Necessary and sufficient conditions for the well e^(−r) + 10e^(−3r/2) to bind

In the continuum in three dimensions, H = −∇² − g v(r) (ħ = 1, mass ½), with v(r) = e^(−r) + 10e^(−3r/2). For angular momenta ℓ = 0, 1, 3, 4, 6, 7 and 12, bound the coupling at which the first bound state appears.

Bounds and their coefficients are rounded outwards (lower bounds down, sufficient couplings up). The table of lower bounds and the errors come from the printed numbers.

With t = ln r and λ = ℓ + ½, a sector binds exactly when some w(t), which stands for √r times the radial function, has ∫(w′² + λ²w²) dt < g∫q w² dt, where q = r²v. Hölder's inequality and the sharp Sobolev inequality on the line then require g^p I(p) ≥ C(2λ)^(2p−1), with I(p) = ∫q^p dt and C = p^p Γ(p)²/((p − 1)^(p−1) Γ(2p)) (Glaser–Martin–Grosse–Thirring). p = 1 is Bargmann's condition.

I(1) = ∫ [r e^(−r) + 10r e^(−3r/2)] dr = 1 + 40/9 = 49/9 ≈ 5.44444, so g ≥ 18λ/49
I(5/4) = ∫ r^(3/2) (e^(−r) + 10e^(−3r/2))^(5/4) dr ≈ 6.28935, so g ≥ 0.59221λ^(6/5)
I(3/2) = ∫ r²(e^(−r) + 10e^(−3r/2))^(3/2) dr ≈ 7.43686, so g ≥ 0.67027λ^(4/3)
I(2) = ∫ [r³e^(−2r) + 20r³e^(−5r/2) + 100r³e^(−3r)] dr = 3/8 + 384/125 + 200/27 = 293069/27000 ≈ 10.8544, so g ≥ 0.70096λ^(3/2)
I(3) = ∫ [r⁵e^(−3r) + 30r⁵e^(−7r/2) + 300r⁵e^(−4r) + 1000r⁵e^(−9r/2)] dr = 40/243 + 230400/117649 + 1125/128 + 2560000/177147 ≈ 25.3633, so g ≥ 0.65721λ^(5/3)
I(4) = ∫ [r⁷e^(−4r) + 40r⁷e^(−9r/2) + 600r⁷e^(−5r) + 4000r⁷e^(−11r/2) + 10000r⁷e^(−6r)] dr ≈ 63.1004, so g ≥ 0.60880λ^(7/4)
I(6) = ∫ [r¹¹e^(−6r) + 60r¹¹e^(−13r/2) + 1500r¹¹e^(−7r) + 20000r¹¹e^(−15r/2) + 150000r¹¹e^(−8r) + 600000r¹¹e^(−17r/2) + 1000000r¹¹e^(−9r)] dr ≈ 426.808, so g ≥ 0.54374λ^(11/6)
p → ∞ is Hardy's bound. q peaks at r ≈ 1.41, where dq/dr = −r(r − 2)e^(−r) − 5r(3r − 4)e^(−3r/2) vanishes, and q ≤ 2.8838 gives g ≥ 0.34676λ².

The resulting lower bounds on g are:
ℓ | p = 1 | 5/4 | 3/2 | 2 | 3 | 4 | 6 | ∞
0 | 0.183 | 0.2577 | 0.2659 | 0.247 | 0.207 | 0.180 | 0.152 | 0.0866
1 | 0.551 | 0.963 | 1.15 | 1.287 | 1.291 | 1.237 | 1.14 | 0.780
3 | 1.28 | 2.66 | 3.56 | 4.58 | 5.30 | 5.452 | 5.405 | 4.24
4 | 1.65 | 3.60 | 4.97 | 6.69 | 8.06 | 8.46 | 8.569 | 7.02
6 | 2.38 | 5.59 | 8.13 | 11.6 | 14.8 | 16.10 | 16.816 | 14.6
7 | 2.75 | 6.64 | 9.84 | 14.3 | 18.8 | 20.6 | 21.86 | 19.5
12 | 4.59 | 12.2 | 19.4 | 30.9 | 44.2 | 50.5 | 55.7 | 54.1

As v never rises, the s wave also needs √g ∫√v dr ≥ π/2 (Calogero–Cohn), and ∫√v dr ≈ 4.73105 gives g ≥ 0.110. Martin's s-wave condition is g² ∫v dr ∫r²v dr ≥ 1. Here ∫v dr = 1 + 20/3 = 23/3 ≈ 7.66667 and ∫r²v dr = 2 + 160/27 = 214/27 ≈ 7.92593, so g ≥ 0.128.

Any trial w gives a sufficient coupling, the left side's integral over the right's. Calogero's has a kink at r = R, and the Sobolev optimizers are smooth.
ℓ = 0: √min(r/R, R/r) with R = 1.3 gives 1/3.2193, or 0.311. √sech(ln(r/1.2)) gives (3π/8)/4.40155, or 0.26766.
ℓ = 1: min(r/R, R/r)^(3/2) with R = 1.4 gives 3/1.6508, or 1.82. sech(3 ln(r/1.3)/2) gives 4/3.01617, or 1.327.
ℓ = 3: min(r/R, R/r)^(7/2) with R = 1.4 gives 7/0.79465, or 8.81. sech³(7 ln(r/1.3)/6) gives (64/5)/2.33512, or 5.482.
ℓ = 4: min(r/R, R/r)^(9/2) with R = 1.4 gives 9/0.62652, or 14.37. sech⁵(9 ln(r/1.3)/10) gives (1536/77)/2.31852, or 8.604.
ℓ = 6: min(r/R, R/r)^(13/2) with R = 1.4 gives 13/0.43873, or 29.7. sech⁸(13 ln(r/1.4)/16) gives (32768/935)/2.06730, or 16.953.
ℓ = 7: min(r/R, R/r)^(15/2) with R = 1.3 gives 15/0.37906, or 39.6. sech⁸(15 ln(r/1.4)/16) gives (98304/2431)/1.82904, or 22.109.
ℓ = 12: min(r/R, R/r)^(25/2) with R = 1.5 gives 25/0.22914, or 109.2. sech⁸(25 ln(r/1.4)/16) gives (163840/2431)/1.14507, or 58.86.

A validated node count gives the true thresholds, and relative errors are measured from the middle of its interval. The table has them for the better upper bound and for the best finite p above. Its last columns share out the latter's loss, unless that is negligible, between the two inequalities, in the true state (uncertified).
ℓ | between | upper bound's error | p | its error | Hölder's share | Sobolev's
0 | 0.267360 and 0.267361 | 0.11% | 3/2 | 0.55% | 84% | 16%
1 | 1.3117 and 1.3118 | 1.2% | 3 | 1.6% | 62% | 38%
3 | 5.4678 and 5.4679 | 0.26% | 4 | 0.29% | 63% | 37%
4 | 8.5841 and 8.5842 | 0.23% | 6 | 0.18% | 60% | 40%
6 | 16.8962 and 16.8963 | 0.34% | 6 | 0.47% | 55% | 45%
7 | 22.0922 and 22.0923 | 0.076% | 6 | 1.1% | 54% | 46%
12 | 58.474 and 58.475 | 0.66% | 6 | 4.7% | 53% | 47%